Frustrating spins 1/2 on a 13-site fragment of the face-centred cubic lattice

All 13 sites have spin s = 1/2. H = Σ J Sᵢ·Sⱼ over 24 bonds:
J = 1 on 1–3, 1–6, 2–4, 2–7, 3–7, 4–8, 5–7, 5–10, 6–7, 7–8, 7–9, 7–11, 7–12, 9–13, 10–11, 12–13
J = x on 2–5, 2–8, 3–6, 3–9, 5–11, 6–12, 8–11, 9–12
As x rises from 0, bound the first point x* at which the ground state's total spin changes.

Bounds are rounded outwards (lower ones down, upper ones up), and the intercepts and slopes of the states' lines are rounded up. Percentages come from the printed bounds.

Write H = A + xB. For x ≤ 0, Lieb–Mattis applies to the sublattices {1,4,7,10,13} and {2,3,5,6,8,9,11,12}, of spins 5×1/2 = 5/2 and 8×1/2 = 4, so S = 3/2. Let E be the lowest energy with S = 3/2, and F that of the other 6 sectors. Certified diagonalization (0.2 s) gives, at x = 0:
S | multiplets | energy ≥ | slope ⟨B⟩ ≤
1/2 | 429 | −5.509 | 0.691
3/2 | 572 | −6.131 | 1.648
5/2 | 429 | −4.941 | 1.814
7/2 | 208 | −3.584 | 1.939
9/2 | 65 | −2.125 | 1.999
The 2 sectors left out have energy ≥ −0.582.

Split B into solvable pieces, with S(…) summing spins:
  S(2,11)·S(5,8) ≥ −1×(1 + 1) = −2; likewise S(3,12)·S(6,9)
So B ≥ −2×2 = −4. By Weyl, F ≥ −5.509 − 4x while E's state at x = 0 gives E ≤ −6.13 + 1.648x, so x* ≥ 0.621/5.648 ≥ 0.109.

E and F are concave, so they lie above their chords and below their states' lines ⟨A⟩ + x⟨B⟩. The spin holds while one of E's lines is under F's chords, and has changed once one of F's lines is under E's chords. A coarse scan first finds the spin changed at x = 1, so start there.
x = 1: E ≥ −5.04 with line −2.991 − 2.047x, and F ≥ −5.45 (S = 1/2) with line −3.48 − 1.968x.
  −6.13 + 1.648x minus F's chord is −0.621 at 0 and 0.968 at 1, so x* ≥ 1×0.621/1.589 ≥ 0.39.
  −3.48 − 1.968x minus E's chord is 2.651 at 0 and −0.408 at 1, so x* ≤ 1×2.651/3.059 ≤ 0.87.
x = 0.5: E ≥ −5.359 with line −6.055 + 1.395x, and F ≥ −5.231 (S = 1/2) with line −5.41 + 0.361x.
  [0, 0.5] is safe: at worst, at 0.5, −5.357 < −5.231.
  −6.055 + 1.395x minus F's chord is −0.1265 at 0.5 and 0.79 at 1, so x* ≥ 0.5 + 0.5×0.1265/0.9165 ≥ 0.56.
  −3.48 − 1.968x minus E's chord is 0.895 at 0.5 and −0.408 at 1, so x* ≤ 0.5 + 0.5×0.895/1.303 ≤ 0.85.
x = 0.7: E ≥ −5.104 with line −5.879 + 1.109x, and F ≥ −5.185 (S = 1/2) with line −5.236 + 0.075x.
  −6.055 + 1.395x minus F's chord is −0.1265 at 0.5 and 0.1065 at 0.7, so x* ≥ 0.5 + 0.2×0.1265/0.233 ≥ 0.608.
  −5.236 + 0.075x minus E's chord is 0.1605 at 0.5 and −0.0795 at 0.7, so x* ≤ 0.5 + 0.2×0.1605/0.24 ≤ 0.634.
x = 0.62: E ≥ −5.1989 with line −5.9778 + 1.2565x, and F ≥ −5.196 (S = 1/2) with line −5.3234 + 0.2058x.
  [0.5, 0.62] is safe: at worst, at 0.62, −5.198 < −5.196.
  −5.9778 + 1.2565x minus F's chord is −0.00277 at 0.62 and 0.08675 at 0.7, so x* ≥ 0.62 + 0.08×0.00277/0.08952 ≥ 0.6224.
  −5.3234 + 0.2058x minus E's chord is 0.003096 at 0.62 and −0.07534 at 0.7, so x* ≤ 0.62 + 0.08×0.003096/0.078436 ≤ 0.6232.

So 0.6224 ≤ x* ≤ 0.6232. The width is 0.13% of the lower end, and Weyl's bound reached 18% of that end. To first order in x, S = 1/2 would cross at (−5.509 + 6.131)/(1.648 − 0.691) ≈ 0.650. Classical spins start to cant near 0.500. Further diagonalization finds a ground state with S = 1/2 at x = 0.625, 1, 1.5, 2, 3, 5 and 10.